What an optimal T2′ certificate looks like

Example 1: the molecule C₂H₈Se (SMILES C[SeH2]C), in the valence orbitals of 6-31G

The molecule C₂H₈Se (SMILES C[SeH2]C, with its heavy atoms numbered from the left). Its nuclei are fixed at these points, in Å:
C1 −0.022 0.579 −1.657
Se 0.067 −0.452 0.117
C3 −0.031 1.209 1.113
H4 −0.139 −0.149 −2.458
H5 0.886 1.146 −1.846
H6 −0.875 1.257 −1.678
H7 −0.346 −1.173 1.635
H8 −1.299 −0.906 −0.238
H9 0.478 1.99 0.553
H10 0.425 1.029 2.085
H11 −1.086 1.453 1.238
We keep 22 electrons in 20 localized RHF/6-31G valence orbitals, freeze 32 core electrons and leave out everything beyond the span of the intrinsic atomic orbitals (built on a minimal ANO-RCC basis). Filled in Hartree–Fock: 1 = σ(C1–Se), 2 = σ(C1–H4), 3 = σ(C1–H5), 4 = σ(C1–H6), 5 = sp(Se), 6 = σ(Se–C3), 7 = σ(Se–H7), 8 = σ(Se–H8), 9 = σ(C3–H9), 10 = σ(C3–H10), 11 = σ(C3–H11). Empty: 12 = σ*(C1–Se–H7), 13 = σ*(C1–H4), 14 = σ*(C1–H5), 15 = σ*(C1–H6), 16 = σ*(Se–C3), 17 = σ*(Se–H8), 18 = σ*(C3–H9), 19 = σ*(C3–H10), 20 = σ*(C3–H11).

H is the Hamiltonian in these orbitals, defined by its integrals rounded to doubles, and E₀ is its lowest singlet energy, in this finite basis and not the continuum. Energies are in millihartree, measured from the Hartree–Fock energy, rounded to −2479.63841 hartree. Hartree–Fock means the solution that our iterations reach, which need not be the lowest. Bounds are proved, rounding errors included, and other numbers are only computed. The bounds are rounded outwards, and the windows between them come from the printed numbers. A solve can stop short of its optimum, usually by under 0.1 millihartree, so two solves of the same program can differ slightly.

A lower bound L comes from a semidefinite program that writes H − L as a sum of squares, plus terms that vanish at this electron number and spin. The P, Q and G conditions supply the squares O†O in which O is a sum of terms a_p a_q (P), of terms a†_p a†_q (Q), or of terms a†_p a_q and a constant (G). The T2′ condition supplies (C + u)†(C + u) + (C + v)(C + v)†, whose three-body parts cancel. Here C is a sum of cubic terms a†_p a_q a_r, and u and v are sums of single annihilators. We use the doublet part of T2′, in which C has spin ½ and is a sum of terms E_pq a_r, where E_pq = a†_p↑ a_q↑ + a†_p↓ a_q↓. The dual program minimizes the energy over one- and two-electron density matrices that give the vanishing terms a zero mean and no allowed square a negative one. No real state need have these relaxed density matrices. A square's mean is a quadratic form in its coefficients, so each condition says that this form's matrix has no negative eigenvalue. To write it, we normal-order the terms with respect to Hartree–Fock, and count distinct products of spin-orbital operators as orthonormal.

An upper bound comes from a trial state, for which we try two or more choices of orbitals and starting point, suggested by a rough solve with T2′, and keep the most promising. Apart from the bound, we compute the state's second-order perturbation correction, from a random sample of its terms if there are too many to sum. After the rough solve, each solve starts near the trial state's density matrices or from an earlier solution, so a relaxed value that hardly affects the lower bound can stay too close to the trial state's.

A selected-CI trial state of about 2 million determinants in localized orbitals gives E₀ ≤ −194.2, and second-order perturbation theory would lower its energy by 0.13. P, Q and G give E₀ ≥ −255.2, so the window between the bounds is 61.0 wide. Adding T2′ gives E₀ ≥ −195.7, a window of 1.5.

Where the energy is. The pair energy of two occupied orbitals is the mean of the terms of H that move an electron from each into the empty orbitals.
pair (a selection) | in the trial state | relaxed, with P, Q and G | relaxed, with T2′ too
1,1: σ(C1–Se), σ(C1–Se) | −10.2 | −13.7 | −10.3
2,2: σ(C1–H4), σ(C1–H4) | −14.5 | −18.0 | −14.6
3,3: σ(C1–H5), σ(C1–H5) | −14.5 | −17.9 | −14.5
4,4: σ(C1–H6), σ(C1–H6) | −14.5 | −17.9 | −14.5
7,7: σ(Se–H7), σ(Se–H7) | −12.4 | −14.8 | −12.5
8,8: σ(Se–H8), σ(Se–H8) | −13.3 | −14.6 | −13.4
9,9: σ(C3–H9), σ(C3–H9) | −14.6 | −18.3 | −14.6
10,10: σ(C3–H10), σ(C3–H10) | −14.7 | −18.4 | −14.7
11,11: σ(C3–H11), σ(C3–H11) | −14.8 | −18.5 | −14.9

Where the slack is. The certificate isn't unique, since a conserved quantity such as N̂ times an annihilator can be moved between C and u and v. We move all of those out of C, which makes its coefficients traceless. A block's weight is the sum of its squared coefficients, its rank counts its orthogonal squares that weigh over 1 millihartree, and its slack is the mean of its squares in the trial state. The slacks add up to the window, apart from rounding. A spin multiplet of squares counts once in the rank, and in full in the weight. With T2′, the ranks can depend on how many squares our solver starts with, and need not be what the optimum requires. With P, Q and G alone:
block | rank | weight | slack
singlet P | 23 | 1000 | 2.40
triplet P | 7 | 820 | 1.57
singlet Q | 54 | 3700 | 6.80
triplet Q | 24 | 4700 | 5.95
singlet G | 91 | 18000 | 33.87
triplet G | 52 | 6300 | 10.33
With T2′:
block | rank | weight | slack
singlet P | 10 | 720 | 0.04
triplet P | 0 | under 1 | 0.00
singlet Q | 15 | 1600 | 0.04
triplet Q | 1 | 37 | 0.00
singlet G | 10 | 1500 | 0.22
triplet G | 5 | 70 | 0.01
T2′ | 21 | 18000 | 1.06

Dressed annihilators. The Hartree–Fock state is annihilated by a_s if s is empty and by a†_s if s is filled. So call a_s the leading term of s, in u if s is empty and in v if it is filled. Let Z be the Gram matrix of the T2′ squares' coefficients, shared equally between the two spins, and let W be its block on the leading terms. Column s of Z W⁻¹ defines a square τ_s with the coefficient 1 on the leading term of s and 0 on the other leading terms. With no repulsion, W could be f − μ on the empty orbitals and μ − f on the filled ones, for the Fock matrix f and a Fermi level μ. The table compares them. It then gives, in thousandths, the trial state's mean of the leading term's square alone (n_s or 1 − n_s, for one spin), its mean of τ_s, and the mean of τ_s at the relaxed density matrices of P, Q and G, where a negative value is a violation. We start the solver with each W_ss near |f_ss − μ|. We stop it once the bound has settled, so a W_ss that hardly affects the bound can still be well off its optimal value.
orbital | f_ss | W_ss | leading term alone | τ_s | τ_s, relaxed
1 σ(C1–Se) | −537 | 294 | 15.7 | 0.22 | −9.7
2 σ(C1–H4) | −642 | 414 | 11.2 | 0.06 | −4.0
3 σ(C1–H5) | −643 | 410 | 11.1 | 0.06 | −3.8
4 σ(C1–H6) | −641 | 406 | 11.2 | 0.06 | −3.6
5 sp(Se) | −610 | 387 | 4.7 | 0.08 | −1.1
6 σ(Se–C3) | −696 | 443 | 14.6 | 0.11 | −6.5
7 σ(Se–H7) | −407 | 211 | 18.7 | 0.19 | −6.0
8 σ(Se–H8) | −703 | 463 | 13.9 | 0.06 | −2.8
9 σ(C3–H9) | −707 | 461 | 11.2 | 0.06 | −4.5
10 σ(C3–H10) | −700 | 460 | 11.4 | 0.06 | −4.5
11 σ(C3–H11) | −703 | 464 | 11.5 | 0.06 | −4.5
12 σ*(C1–Se–H7) | 345 | 241 | 27.7 | 0.24 | −14.0
13 σ*(C1–H4) | 650 | 495 | 11.2 | 0.05 | −4.0
14 σ*(C1–H5) | 652 | 495 | 11.2 | 0.05 | −4.0
15 σ*(C1–H6) | 647 | 491 | 11.3 | 0.06 | −4.0
16 σ*(Se–C3) | 256 | 120 | 20.1 | 0.27 | −2.8
17 σ*(Se–H8) | 293 | 185 | 19.5 | 0.16 | −6.9
18 σ*(C3–H9) | 604 | 445 | 11.4 | 0.06 | −4.4
19 σ*(C3–H10) | 603 | 446 | 11.4 | 0.06 | −4.1
20 σ*(C3–H11) | 593 | 434 | 11.3 | 0.05 | −3.4

Off the diagonal:
orbitals (a selection) | f_st | W_st
5,8 (occupied) | −145 | 137
5,6 (occupied) | −141 | 130
1,5 (occupied) | −111 | 100
1,7 (occupied) | 107 | −91
17,20 (empty) | −55 | −48
12,15 (empty) | −30 | −22
12,19 (empty) | −30 | −26
13,19 (empty) | −23 | −19

Double excitations. If the state has the amplitude t on the excitation i↑ j↓ → a↑ b↓, then to first order τ_a needs the term −t E_bj a_i and τ_i the term t E_jb a_a, in order to vanish on it. First-order perturbation theory with the diagonal of f gives t = −(ai|bj)/Δ, where Δ = f_aa + f_bb − f_ii − f_jj. The trial state's counterpart is ⟨a†_a↑ a†_b↓ a_j↓ a_i↑⟩.
i,j → a,b (a selection) | (ai|bj) | Δ | first-order t | trial state | coefficient in τ_a | in τ_i
1,1 → 12,12: σ(C1–Se), σ(C1–Se) → σ*(C1–Se–H7), σ*(C1–Se–H7) | 93 | 1764 | −0.053 | −0.075 | 0.064 | −0.087
1,7 → 12,12: σ(C1–Se), σ(Se–H7) → σ*(C1–Se–H7), σ*(C1–Se–H7) | 11 | 1634 | −0.007 | −0.030 | 0.031 | −0.035
2,2 → 13,13: σ(C1–H4), σ(C1–H4) → σ*(C1–H4), σ*(C1–H4) | 156 | 2584 | −0.060 | −0.090 | 0.075 | −0.076
3,3 → 14,14: σ(C1–H5), σ(C1–H5) → σ*(C1–H5), σ*(C1–H5) | 156 | 2590 | −0.060 | −0.089 | 0.075 | −0.076
5,5 → 12,12: sp(Se), sp(Se) → σ*(C1–Se–H7), σ*(C1–Se–H7) | 40 | 1910 | −0.021 | −0.025 | 0.027 | −0.027
5,5 → 17,17: sp(Se), sp(Se) → σ*(Se–H8), σ*(Se–H8) | 35 | 1806 | −0.019 | −0.023 | 0.021 | −0.021
6,6 → 16,16: σ(Se–C3), σ(Se–C3) → σ*(Se–C3), σ*(Se–C3) | 116 | 1904 | −0.061 | −0.093 | 0.067 | −0.094
6,9 → 16,18: σ(Se–C3), σ(C3–H9) → σ*(Se–C3), σ*(C3–H9) | −43 | 2263 | 0.019 | 0.022 | −0.018 | 0.023
6,10 → 16,19: σ(Se–C3), σ(C3–H10) → σ*(Se–C3), σ*(C3–H10) | −43 | 2255 | 0.019 | 0.023 | −0.018 | 0.023
6,11 → 16,20: σ(Se–C3), σ(C3–H11) → σ*(Se–C3), σ*(C3–H11) | −43 | 2248 | 0.019 | 0.022 | −0.018 | 0.023
7,7 → 12,12: σ(Se–H7), σ(Se–H7) → σ*(C1–Se–H7), σ*(C1–Se–H7) | 90 | 1504 | −0.060 | −0.090 | 0.074 | −0.103
7,7 → 12,16: σ(Se–H7), σ(Se–H7) → σ*(C1–Se–H7), σ*(Se–C3) | 25 | 1415 | −0.018 | −0.030 | 0.023 | −0.034
7,7 → 12,17: σ(Se–H7), σ(Se–H7) → σ*(C1–Se–H7), σ*(Se–H8) | 26 | 1452 | −0.018 | −0.031 | 0.026 | −0.034
7,8 → 17,17: σ(Se–H7), σ(Se–H8) → σ*(Se–H8), σ*(Se–H8) | −16 | 1696 | 0.009 | 0.025 | −0.023 | 0.029
8,8 → 17,17: σ(Se–H8), σ(Se–H8) → σ*(Se–H8), σ*(Se–H8) | 127 | 1992 | −0.064 | −0.103 | 0.065 | −0.099
9,9 → 18,18: σ(C3–H9), σ(C3–H9) → σ*(C3–H9), σ*(C3–H9) | 156 | 2622 | −0.059 | −0.088 | 0.074 | −0.075
10,10 → 19,19: σ(C3–H10), σ(C3–H10) → σ*(C3–H10), σ*(C3–H10) | 157 | 2606 | −0.060 | −0.089 | 0.076 | −0.074
11,11 → 20,20: σ(C3–H11), σ(C3–H11) → σ*(C3–H11), σ*(C3–H11) | 157 | 2592 | −0.061 | −0.090 | 0.078 | −0.075

Other terms. These are the largest coefficients of E_pq a_r in some of the τ_s. Before each we give the integral (sr|pq), to which its product with a†_s contributes.

τ_1, led by σ(C1–Se):
p,q,r | (sr|pq) | coefficient
15,15,12: σ*(C1–H6), σ*(C1–H6), σ*(C1–Se–H7) | 109 | −0.17
4,4,12: σ(C1–H6), σ(C1–H6), σ*(C1–Se–H7) | 103 | −0.17
14,14,12: σ*(C1–H5), σ*(C1–H5), σ*(C1–Se–H7) | 108 | −0.17
3,3,12: σ(C1–H5), σ(C1–H5), σ*(C1–Se–H7) | 102 | −0.17
13,13,12: σ*(C1–H4), σ*(C1–H4), σ*(C1–Se–H7) | 108 | −0.16
2,2,12: σ(C1–H4), σ(C1–H4), σ*(C1–Se–H7) | 101 | −0.16
7,7,12: σ(Se–H7), σ(Se–H7), σ*(C1–Se–H7) | −60 | 0.14
5,5,12: sp(Se), sp(Se), σ*(C1–Se–H7) | −67 | 0.13

τ_6, led by σ(Se–C3):
p,q,r | (sr|pq) | coefficient
20,20,16: σ*(C3–H11), σ*(C3–H11), σ*(Se–C3) | −110 | 0.17
18,18,16: σ*(C3–H9), σ*(C3–H9), σ*(Se–C3) | −111 | 0.17
9,9,16: σ(C3–H9), σ(C3–H9), σ*(Se–C3) | −110 | 0.17
11,11,16: σ(C3–H11), σ(C3–H11), σ*(Se–C3) | −109 | 0.17
10,10,16: σ(C3–H10), σ(C3–H10), σ*(Se–C3) | −109 | 0.17
19,19,16: σ*(C3–H10), σ*(C3–H10), σ*(Se–C3) | −110 | 0.17
5,5,16: sp(Se), sp(Se), σ*(Se–C3) | 79 | −0.15
8,8,16: σ(Se–H8), σ(Se–H8), σ*(Se–C3) | 64 | −0.13

τ_12, led by σ*(C1–Se–H7):
p,q,r | (sr|pq) | coefficient
7,7,7: σ(Se–H7), σ(Se–H7), σ(Se–H7) | −92 | −0.19
4,4,1: σ(C1–H6), σ(C1–H6), σ(C1–Se) | 103 | 0.16
3,3,1: σ(C1–H5), σ(C1–H5), σ(C1–Se) | 102 | 0.16
2,2,1: σ(C1–H4), σ(C1–H4), σ(C1–Se) | 101 | 0.16
15,15,1: σ*(C1–H6), σ*(C1–H6), σ(C1–Se) | 109 | 0.16
14,14,1: σ*(C1–H5), σ*(C1–H5), σ(C1–Se) | 108 | 0.15
13,13,1: σ*(C1–H4), σ*(C1–H4), σ(C1–Se) | 108 | 0.15
7,7,12: σ(Se–H7), σ(Se–H7), σ*(C1–Se–H7) | 358 | 0.14

How the squares rebuild H. The term a†_s↑ a†_p↓ a_q↓ a_r↑ has the coefficient (sr|pq) in H. The T2′ squares supply it through products of a cubic term with a single operator from u or v, which can carry any of the four indices, and through products of two cubic terms. Up to rounding, the parts in each row add up to the integral.
integral (a selection) | value | single s | single r | single p | single q | two cubic terms | P | Q and G
(1,4|1,4) | 21 | 0 | −6 | 0 | −6 | −2 | 0 | 35
(1,5|12,5) | −24 | 3 | −9 | −6 | −6 | 0 | 0 | −6
(5,7|5,12) | 23 | 7 | −3 | 8 | 7 | 1 | 0 | 4
(7,12|16,12) | −22 | −3 | −8 | −3 | −6 | −1 | 0 | −2
(7,12|17,12) | −23 | −3 | −8 | −2 | −6 | −2 | 0 | −2
(10,19|10,19) | 157 | 33 | 34 | 33 | 34 | −20 | 11 | 32
(11,20|11,20) | 157 | 33 | 34 | 33 | 34 | −20 | 12 | 31
(12,16|12,16) | 21 | 3 | 2 | 3 | 2 | 1 | 10 | 1
(12,17|12,17) | 22 | 2 | 0 | 2 | 0 | 1 | 16 | 2

Example 2: selenoformaldehyde with its C–Se bond stretched to 2.05 Å, in cc-pVDZ

The definitions and methods carry over from above, with every symbol now referring to this example.

Selenoformaldehyde (CH₂Se, SMILES C=[Se]), with its C–Se bond stretched from 1.74 to 2.05 Å. Its nuclei are fixed at these points, in Å:
C 0 0 1.632
Se 0 0 −0.418
H3 0 −0.917 2.205
H4 0 0.917 2.205
We keep 12 electrons in 36 localized RHF/cc-pVDZ orbitals, and freeze 30 core electrons. Filled in Hartree–Fock: 1 = σ(C–Se), 2 = πx(C–Se), 3 = σ(C–H3), 4 = σ(C–H4), 5 = s(Se), 6 = py(Se). Empty: 7 = σ*(C–Se), 8 = πx*(C–Se), 9 = σ*(C–H3), 10 = σ*(C–H4). Outer (empty, and beyond the valence shells): 11–19 = s, px, py, pz, dxy, dyz, dz², dxz, dx²−y² on C; 20–28 = s, px, py, pz, dxy, dyz, dz², dxz, dx²−y² on Se; 29–32 = s, px, py, pz on H3; 33–36 = s, px, py, pz on H4.

Energies are in millihartree, measured from the Hartree–Fock energy, rounded to −2438.75540 hartree.

A selected-CI trial state of about 2 million determinants in localized orbitals gives E₀ ≤ −305.1, and second-order perturbation theory would lower its energy by 2.7. P, Q and G give E₀ ≥ −394.0, so the window between the bounds is 88.9 wide. Adding T2′ gives E₀ ≥ −311.8, a window of 6.7.

Where the energy is.
pair (a selection) | in the trial state | relaxed, with P, Q and G | relaxed, with T2′ too
1,1: σ(C–Se), σ(C–Se) | −20.8 | −30.1 | −21.4
1,2: σ(C–Se), πx(C–Se) | −30.4 | −35.1 | −30.8
2,2: πx(C–Se), πx(C–Se) | −30.1 | −32.9 | −30.2
4,4: σ(C–H4), σ(C–H4) | −27.2 | −34.9 | −27.7
5,5: s(Se), s(Se) | −11.7 | −20.3 | −12.1
5,6: s(Se), py(Se) | −15.5 | −20.2 | −16.1

Where the slack is. With P, Q and G alone:
block | rank | weight | slack
singlet P | 467 | 46000 | 15.29
triplet P | 384 | 91000 | 11.62
singlet Q | 13 | 720 | 3.57
triplet Q | 0 | under 1 | 0.00
singlet G | 180 | 48000 | 41.60
triplet G | 111 | 23000 | 16.66
With T2′:
block | rank | weight | slack
singlet P | 186 | 15000 | 0.12
triplet P | 122 | 13000 | 0.02
singlet Q | 1 | 80 | 0.05
triplet Q | 0 | under 1 | 0.00
singlet G | 23 | 4100 | 0.86
triplet G | 6 | 32 | 0.00
T2′ | 44 | 70000 | 5.45

Dressed annihilators. Here W is nearly singular, so in forming the τ_s we don't count the leading term of 8.
orbital (a selection) | f_ss | W_ss | leading term alone | τ_s | τ_s, relaxed
1 σ(C–Se) | −636 | 276 | 40.5 | 1.07 | −21.1
2 πx(C–Se) | −340 | 82 | 126.7 | 2.60 | −28.8
3 σ(C–H3) | −762 | 354 | 19.7 | 0.55 | −9.0
4 σ(C–H4) | −762 | 354 | 19.7 | 0.55 | −9.0
5 s(Se) | −750 | 394 | 18.4 | 0.56 | −16.0
6 py(Se) | −330 | 26 | 20.9 | 3.77 | 63.9
7 σ*(C–Se) | 214 | 162 | 38.9 | 1.05 | −9.9
8 πx*(C–Se) | 41 | 14 | 119.0 | – | –
9 σ*(C–H3) | 567 | 473 | 11.1 | 0.22 | −2.7
10 σ*(C–H4) | 567 | 473 | 11.1 | 0.22 | −2.7
11 outer s(C) | 1106 | 1012 | 1.3 | 0.06 | −0.4
12 outer px(C) | 688 | 601 | 3.1 | 0.09 | −1.2
15 outer dxy(C) | 1538 | 1402 | 2.1 | 0.06 | −1.4
20 outer s(Se) | 710 | 643 | 2.9 | 0.08 | −0.9
21 outer px(Se) | 682 | 607 | 3.0 | 0.07 | −0.7
24 outer dxy(Se) | 765 | 693 | 6.5 | 0.14 | −4.2
29 outer s(H3) | 534 | 460 | 1.3 | 0.08 | 0.1
30 outer px(H3) | 1719 | 1541 | 1.0 | 0.03 | −0.2

Off the diagonal:
orbitals (a selection) | f_st | W_st
1,5 (occupied) | −159 | 126
3,4 (occupied) | −120 | 102
1,3 (occupied) | −105 | 83
3,6 (occupied) | 23 | −21
15,34 (empty) | −313 | −285
9,29 (empty) | 309 | 245
35,36 (empty) | 298 | 260
16,35 (empty) | 279 | 265

Double excitations.
i,j → a,b (a selection) | (ai|bj) | Δ | first-order t | trial state | coefficient in τ_a | in τ_i
1,1 → 7,7: σ(C–Se), σ(C–Se) → σ*(C–Se), σ*(C–Se) | 121 | 1700 | −0.071 | −0.091 | 0.098 | −0.096
1,2 → 7,8: σ(C–Se), πx(C–Se) → σ*(C–Se), πx*(C–Se) | 87 | 1231 | −0.071 | −0.081 | 0.093 | −0.090
1,4 → 7,10: σ(C–Se), σ(C–H4) → σ*(C–Se), σ*(C–H4) | 43 | 2179 | −0.020 | −0.018 | 0.021 | −0.017
1,5 → 7,7: σ(C–Se), s(Se) → σ*(C–Se), σ*(C–Se) | −12 | 1814 | 0.007 | 0.022 | −0.026 | 0.021
2,1 → 7,8: πx(C–Se), σ(C–Se) → σ*(C–Se), πx*(C–Se) | 14 | 1231 | −0.011 | −0.038 | 0.024 | −0.029
2,2 → 7,7: πx(C–Se), πx(C–Se) → σ*(C–Se), σ*(C–Se) | 18 | 1108 | −0.016 | −0.022 | 0.040 | −0.018
2,2 → 8,8: πx(C–Se), πx(C–Se) → πx*(C–Se), πx*(C–Se) | 106 | 762 | −0.139 | −0.236 | – | −0.198
2,2 → 8,12: πx(C–Se), πx(C–Se) → πx*(C–Se), outer px(C) | −6 | 1409 | 0.004 | −0.023 | – | −0.033
2,4 → 8,10: πx(C–Se), σ(C–H4) → πx*(C–Se), σ*(C–H4) | 37 | 1710 | −0.022 | −0.021 | – | −0.023
3,3 → 30,30: σ(C–H3), σ(C–H3) → outer px(H3), outer px(H3) | 83 | 4962 | −0.017 | −0.020 | 0.019 | −0.016
4,4 → 10,10: σ(C–H4), σ(C–H4) → σ*(C–H4), σ*(C–H4) | 151 | 2658 | −0.057 | −0.074 | 0.069 | −0.059
4,4 → 33,33: σ(C–H4), σ(C–H4) → outer s(H4), outer s(H4) | 41 | 2592 | −0.016 | −0.018 | 0.018 | −0.014
5,2 → 8,28: s(Se), πx(C–Se) → πx*(C–Se), outer dx²−y²(Se) | −32 | 1896 | 0.017 | 0.025 | – | 0.023
5,5 → 7,7: s(Se), s(Se) → σ*(C–Se), σ*(C–Se) | 56 | 1928 | −0.029 | −0.032 | 0.037 | −0.047
5,5 → 8,8: s(Se), s(Se) → πx*(C–Se), πx*(C–Se) | 31 | 1582 | −0.020 | −0.021 | – | −0.030
5,5 → 20,20: s(Se), s(Se) → outer s(Se), outer s(Se) | 45 | 2920 | −0.015 | −0.018 | 0.017 | −0.014
5,5 → 27,27: s(Se), s(Se) → outer dxz(Se), outer dxz(Se) | 48 | 3152 | −0.015 | −0.020 | 0.018 | −0.018
5,6 → 7,25: s(Se), py(Se) → σ*(C–Se), outer dyz(Se) | −52 | 2153 | 0.024 | 0.028 | −0.033 | 0.031
5,6 → 8,24: s(Se), py(Se) → πx*(C–Se), outer dxy(Se) | −39 | 1886 | 0.021 | 0.026 | – | 0.029
5,6 → 20,22: s(Se), py(Se) → outer s(Se), outer py(Se) | 45 | 2481 | −0.018 | −0.021 | 0.022 | −0.015
6,6 → 22,22: py(Se), py(Se) → outer py(Se), outer py(Se) | 62 | 2042 | −0.030 | −0.036 | 0.036 | −0.001
6,6 → 24,24: py(Se), py(Se) → outer dxy(Se), outer dxy(Se) | 71 | 2190 | −0.032 | −0.038 | 0.037 | −0.027
6,6 → 25,25: py(Se), py(Se) → outer dyz(Se), outer dyz(Se) | 69 | 2378 | −0.029 | −0.036 | 0.036 | −0.022
6,6 → 28,28: py(Se), py(Se) → outer dx²−y²(Se), outer dx²−y²(Se) | 71 | 2190 | −0.032 | −0.038 | 0.038 | −0.035

Other terms.

τ_7, led by σ*(C–Se):
p,q,r | (sr|pq) | coefficient
5,5,1: s(Se), s(Se), σ(C–Se) | −81 | −0.12
6,6,1: py(Se), py(Se), σ(C–Se) | −60 | −0.10
25,25,1: outer dyz(Se), outer dyz(Se), σ(C–Se) | −67 | −0.10
7,1,1: σ*(C–Se), σ(C–Se), σ(C–Se) | 121 | 0.10
8,2,1: πx*(C–Se), πx(C–Se), σ(C–Se) | 87 | 0.09
5,5,5: s(Se), s(Se), s(Se) | 25 | 0.09
28,28,1: outer dx²−y²(Se), outer dx²−y²(Se), σ(C–Se) | −65 | −0.09
22,22,1: outer py(Se), outer py(Se), σ(C–Se) | −53 | −0.08

τ_10, led by σ*(C–H4):
p,q,r | (sr|pq) | coefficient
35,10,35: outer py(H4), σ*(C–H4), outer py(H4) | 95 | 0.08
34,34,10: outer px(H4), outer px(H4), σ*(C–H4) | 607 | 0.07
10,4,35: σ*(C–H4), σ(C–H4), outer py(H4) | 68 | 0.07
34,4,34: outer px(H4), σ(C–H4), outer px(H4) | −69 | −0.07
10,4,4: σ*(C–H4), σ(C–H4), σ(C–H4) | 151 | 0.07
36,36,4: outer pz(H4), outer pz(H4), σ(C–H4) | −114 | −0.07
35,35,10: outer py(H4), outer py(H4), σ*(C–H4) | 638 | 0.06
35,4,35: outer py(H4), σ(C–H4), outer py(H4) | −46 | −0.06

How the squares rebuild H.
integral (a selection) | value | single s | single r | single p | single q | two cubic terms | P | Q and G
(1,7|1,7) | 121 | 23 | 19 | 23 | 19 | 17 | 3 | 17
(1,7|8,12) | −65 | −11 | −11 | 0 | −21 | −13 | 0 | −10
(2,5|2,5) | 57 | −1 | 23 | −1 | 23 | −2 | 1 | 14
(3,9|3,9) | 151 | 21 | 38 | 21 | 38 | 9 | 16 | 10
(3,30|9,30) | −69 | −9 | −28 | 1 | −24 | 3 | −11 | 0
(5,6|5,6) | 90 | 27 | 2 | 27 | 2 | −1 | 1 | 32
(5,6|20,22) | 66 | 27 | 7 | 3 | 10 | 15 | 0 | 5
(5,6|28,6) | −68 | 0 | −3 | −43 | −1 | −5 | 0 | −16
(8,12|8,12) | 85 | 0 | 29 | 0 | 29 | 11 | 7 | 9
(10,35|10,35) | 95 | −3 | 28 | −3 | 28 | −4 | 49 | −1

Example 3: selenoformaldehyde with the three bonds at C each 24° out of plane, in 3-21G

The definitions and methods carry over from above, with every symbol now referring to this example.

Selenoformaldehyde (CH₂Se, SMILES C=[Se]), with the three bonds at C each 24° out of plane. Its nuclei are fixed at these points, in Å:
C 1.314 0.462 0
Se −0.337 −0.08 0
H3 1.79 −0.028 −0.838
H4 1.79 −0.028 0.838
We keep 12 electrons in 20 localized RHF/3-21G orbitals, and freeze 30 core electrons. Filled in Hartree–Fock: 1 = σ(C–Se), 2 = π(C–Se), 3 = σ(C–H3), 4 = σ(C–H4), 5 = s(Se), 6 = pz(Se). Empty: 7 = σ*(C–Se), 8 = π*(C–Se), 9 = σ*(C–H3), 10 = σ*(C–H4). Outer (empty, and beyond the valence shells): 11–14 = s, px, py, pz on C; 15–18 = s, px, py, pz on Se; 19 = s on H3; 20 = s on H4.

Energies are in millihartree, measured from the Hartree–Fock energy, rounded to −2427.18562 hartree.

A selected-CI trial state of about 500,000 determinants in natural orbitals gives E₀ ≤ −180.6, and second-order perturbation theory would lower its energy by 0.44. P, Q and G give E₀ ≥ −228.9, so the window between the bounds is 48.3 wide. Adding T2′ gives E₀ ≥ −182.6, a window of 2.0.

Where the energy is.
pair (a selection) | in the trial state | relaxed, with P, Q and G | relaxed, with T2′ too
1,1: σ(C–Se), σ(C–Se) | −10.5 | −14.6 | −10.7
1,2: σ(C–Se), π(C–Se) | −19.0 | −22.6 | −19.1
1,4: σ(C–Se), σ(C–H4) | −6.5 | −8.0 | −6.6
2,2: π(C–Se), π(C–Se) | −34.1 | −36.0 | −34.2
2,3: π(C–Se), σ(C–H3) | −8.6 | −10.9 | −8.8
3,3: σ(C–H3), σ(C–H3) | −18.9 | −24.2 | −19.1
3,4: σ(C–H3), σ(C–H4) | −7.1 | −8.9 | −7.2
5,5: s(Se), s(Se) | −7.1 | −10.9 | −7.3

Where the slack is. With P, Q and G alone:
block | rank | weight | slack
singlet P | 107 | 9900 | 5.46
triplet P | 74 | 18000 | 5.42
singlet Q | 16 | 1400 | 3.98
triplet Q | 1 | 130 | 0.49
singlet G | 87 | 18000 | 23.42
triplet G | 55 | 9300 | 9.47
With T2′:
block | rank | weight | slack
singlet P | 37 | 3100 | 0.03
triplet P | 25 | 1300 | 0.01
singlet Q | 3 | 250 | 0.03
triplet Q | 0 | under 1 | 0.00
singlet G | 14 | 1500 | 0.21
triplet G | 8 | 220 | 0.00
T2′ | 21 | 26000 | 1.56

Dressed annihilators. Here W is nearly singular, so in forming the τ_s we don't count the leading term of 8.
orbital (a selection) | f_ss | W_ss | leading term alone | τ_s | τ_s, relaxed
1 σ(C–Se) | −786 | 433 | 16.5 | 0.25 | −7.3
2 π(C–Se) | −399 | 143 | 84.0 | 0.79 | −16.3
3 σ(C–H3) | −709 | 359 | 15.9 | 0.25 | −5.5
4 σ(C–H4) | −709 | 359 | 15.9 | 0.25 | −5.5
5 s(Se) | −704 | 396 | 8.9 | 0.21 | −6.2
6 pz(Se) | −346 | 48 | 6.8 | 0.60 | 16.7
7 σ*(C–Se) | 387 | 315 | 17.9 | 0.26 | −8.9
8 π*(C–Se) | 52 | 26 | 83.4 | – | –
9 σ*(C–H3) | 592 | 490 | 12.7 | 0.11 | −4.2
10 σ*(C–H4) | 592 | 490 | 12.7 | 0.11 | −4.2
11 outer s(C) | 1784 | 1624 | 1.0 | 0.02 | −0.4
12 outer px(C) | 979 | 881 | 1.8 | 0.03 | −0.7
15 outer s(Se) | 671 | 614 | 3.3 | 0.05 | −0.9
16 outer px(Se) | 694 | 652 | 2.0 | 0.03 | −0.7
19 outer s(H3) | 1016 | 916 | 1.4 | 0.03 | 0.0

Off the diagonal:
orbitals (a selection) | f_st | W_st
1,5 (occupied) | −192 | 170
1,4 (occupied) | −137 | 120
3,4 (occupied) | −120 | 106
3,6 (occupied) | 53 | −49
10,20 (empty) | 398 | 337
7,12 (empty) | 178 | 132
9,14 (empty) | 160 | 115
7,11 (empty) | −155 | −129

Double excitations.
i,j → a,b (a selection) | (ai|bj) | Δ | first-order t | trial state | coefficient in τ_a | in τ_i
1,1 → 7,7: σ(C–Se), σ(C–Se) → σ*(C–Se), σ*(C–Se) | 115 | 2346 | −0.049 | −0.063 | 0.061 | −0.063
2,1 → 7,8: π(C–Se), σ(C–Se) → σ*(C–Se), π*(C–Se) | 15 | 1624 | −0.009 | −0.024 | 0.011 | −0.022
2,1 → 8,7: π(C–Se), σ(C–Se) → π*(C–Se), σ*(C–Se) | 90 | 1624 | −0.055 | −0.055 | – | −0.061
2,2 → 8,8: π(C–Se), π(C–Se) → π*(C–Se), π*(C–Se) | 133 | 902 | −0.147 | −0.240 | – | −0.243
3,3 → 9,9: σ(C–H3), σ(C–H3) → σ*(C–H3), σ*(C–H3) | 157 | 2602 | −0.060 | −0.083 | 0.072 | −0.069
3,3 → 19,19: σ(C–H3), σ(C–H3) → outer s(H3), outer s(H3) | 79 | 3450 | −0.023 | −0.025 | 0.023 | −0.017
4,2 → 8,8: σ(C–H4), π(C–Se) → π*(C–Se), π*(C–Se) | 10 | 1212 | −0.008 | −0.020 | – | −0.020
4,2 → 8,10: σ(C–H4), π(C–Se) → π*(C–Se), σ*(C–H4) | 11 | 1752 | −0.006 | −0.020 | – | −0.014
4,2 → 10,8: σ(C–H4), π(C–Se) → σ*(C–H4), π*(C–Se) | 46 | 1752 | −0.026 | −0.027 | 0.024 | −0.020
5,5 → 7,7: s(Se), s(Se) → σ*(C–Se), σ*(C–Se) | 49 | 2182 | −0.022 | −0.031 | 0.033 | −0.038
5,5 → 8,8: s(Se), s(Se) → π*(C–Se), π*(C–Se) | 48 | 1512 | −0.032 | −0.031 | – | −0.054
5,5 → 15,15: s(Se), s(Se) → outer s(Se), outer s(Se) | 50 | 2750 | −0.018 | −0.022 | 0.022 | −0.016
5,6 → 15,18: s(Se), pz(Se) → outer s(Se), outer pz(Se) | 43 | 2443 | −0.018 | −0.021 | 0.022 | −0.013
6,6 → 7,7: pz(Se), pz(Se) → σ*(C–Se), σ*(C–Se) | 20 | 1466 | −0.014 | −0.020 | 0.023 | −0.033
6,6 → 8,8: pz(Se), pz(Se) → π*(C–Se), π*(C–Se) | 13 | 796 | −0.016 | −0.021 | – | −0.059
6,6 → 18,18: pz(Se), pz(Se) → outer pz(Se), outer pz(Se) | 62 | 2136 | −0.029 | −0.037 | 0.036 | −0.005

Other terms.

τ_3, led by σ(C–H3):
p,q,r | (sr|pq) | coefficient
19,19,3: outer s(H3), outer s(H3), σ(C–H3) | 521 | −0.27
19,9,19: outer s(H3), σ*(C–H3), outer s(H3) | −78 | 0.18
19,19,9: outer s(H3), outer s(H3), σ*(C–H3) | −121 | 0.18
9,9,3: σ*(C–H3), σ*(C–H3), σ(C–H3) | 632 | −0.16
19,9,9: outer s(H3), σ*(C–H3), σ*(C–H3) | −36 | 0.14
3,3,3: σ(C–H3), σ(C–H3), σ(C–H3) | 685 | −0.11
19,3,19: outer s(H3), σ(C–H3), outer s(H3) | 79 | −0.10
9,19,3: σ*(C–H3), outer s(H3), σ(C–H3) | 123 | −0.08

τ_7, led by σ*(C–Se):
p,q,r | (sr|pq) | coefficient
5,5,5: s(Se), s(Se), s(Se) | 30 | 0.12
5,5,1: s(Se), s(Se), σ(C–Se) | −73 | −0.09
6,6,1: pz(Se), pz(Se), σ(C–Se) | −55 | −0.07
2,8,1: π(C–Se), π*(C–Se), σ(C–Se) | 90 | 0.07
16,16,5: outer px(Se), outer px(Se), s(Se) | 15 | 0.07
8,2,1: π*(C–Se), π(C–Se), σ(C–Se) | 90 | 0.06
7,1,1: σ*(C–Se), σ(C–Se), σ(C–Se) | 115 | 0.06
15,16,5: outer s(Se), outer px(Se), s(Se) | −32 | −0.06

τ_9, led by σ*(C–H3):
p,q,r | (sr|pq) | coefficient
3,3,9: σ(C–H3), σ(C–H3), σ*(C–H3) | 632 | 0.08
9,3,3: σ*(C–H3), σ(C–H3), σ(C–H3) | 157 | 0.07
19,19,9: outer s(H3), outer s(H3), σ*(C–H3) | 519 | 0.06
14,9,9: outer pz(C), σ*(C–H3), σ*(C–H3) | 66 | 0.05
9,9,3: σ*(C–H3), σ*(C–H3), σ(C–H3) | −16 | −0.05
19,19,3: outer s(H3), outer s(H3), σ(C–H3) | −121 | −0.05
19,3,19: outer s(H3), σ(C–H3), outer s(H3) | −78 | −0.05
9,3,9: σ*(C–H3), σ(C–H3), σ*(C–H3) | −16 | −0.04

τ_18, led by outer pz(Se):
p,q,r | (sr|pq) | coefficient
5,5,6: s(Se), s(Se), pz(Se) | −92 | −0.04
18,6,6: outer pz(Se), pz(Se), pz(Se) | 62 | 0.04
5,6,5: s(Se), pz(Se), s(Se) | −32 | −0.03
1,1,6: σ(C–Se), σ(C–Se), pz(Se) | −72 | −0.03
8,6,17: π*(C–Se), pz(Se), outer py(Se) | −13 | −0.02
7,6,16: σ*(C–Se), pz(Se), outer px(Se) | −9 | −0.02
15,5,6: outer s(Se), s(Se), pz(Se) | 43 | 0.02
7,7,6: σ*(C–Se), σ*(C–Se), pz(Se) | −68 | −0.02

How the squares rebuild H.
integral (a selection) | value | single s | single r | single p | single q | two cubic terms | P | Q and G
(1,2|1,2) | 45 | 14 | 1 | 14 | 1 | 4 | 0 | 10
(2,5|8,5) | −42 | 1 | −17 | −1 | −18 | −2 | 0 | −5
(2,8|2,8) | 133 | 37 | 4 | 37 | 4 | 33 | 1 | 17
(2,8|13,8) | −70 | −11 | 0 | −24 | −1 | −18 | 0 | −18
(3,9|3,9) | 157 | 24 | 40 | 24 | 40 | −4 | 16 | 18
(3,19|9,19) | −78 | −11 | −27 | 0 | −28 | 3 | −15 | −1
(5,6|5,6) | 86 | 15 | 3 | 15 | 3 | 1 | 0 | 49
(5,6|15,18) | 61 | 36 | 7 | 3 | 6 | 10 | 0 | 0
(8,13|8,13) | 80 | 0 | 31 | 0 | 31 | 2 | 6 | 9
(9,19|9,19) | 88 | −3 | −20 | −3 | −20 | −6 | 140 | 0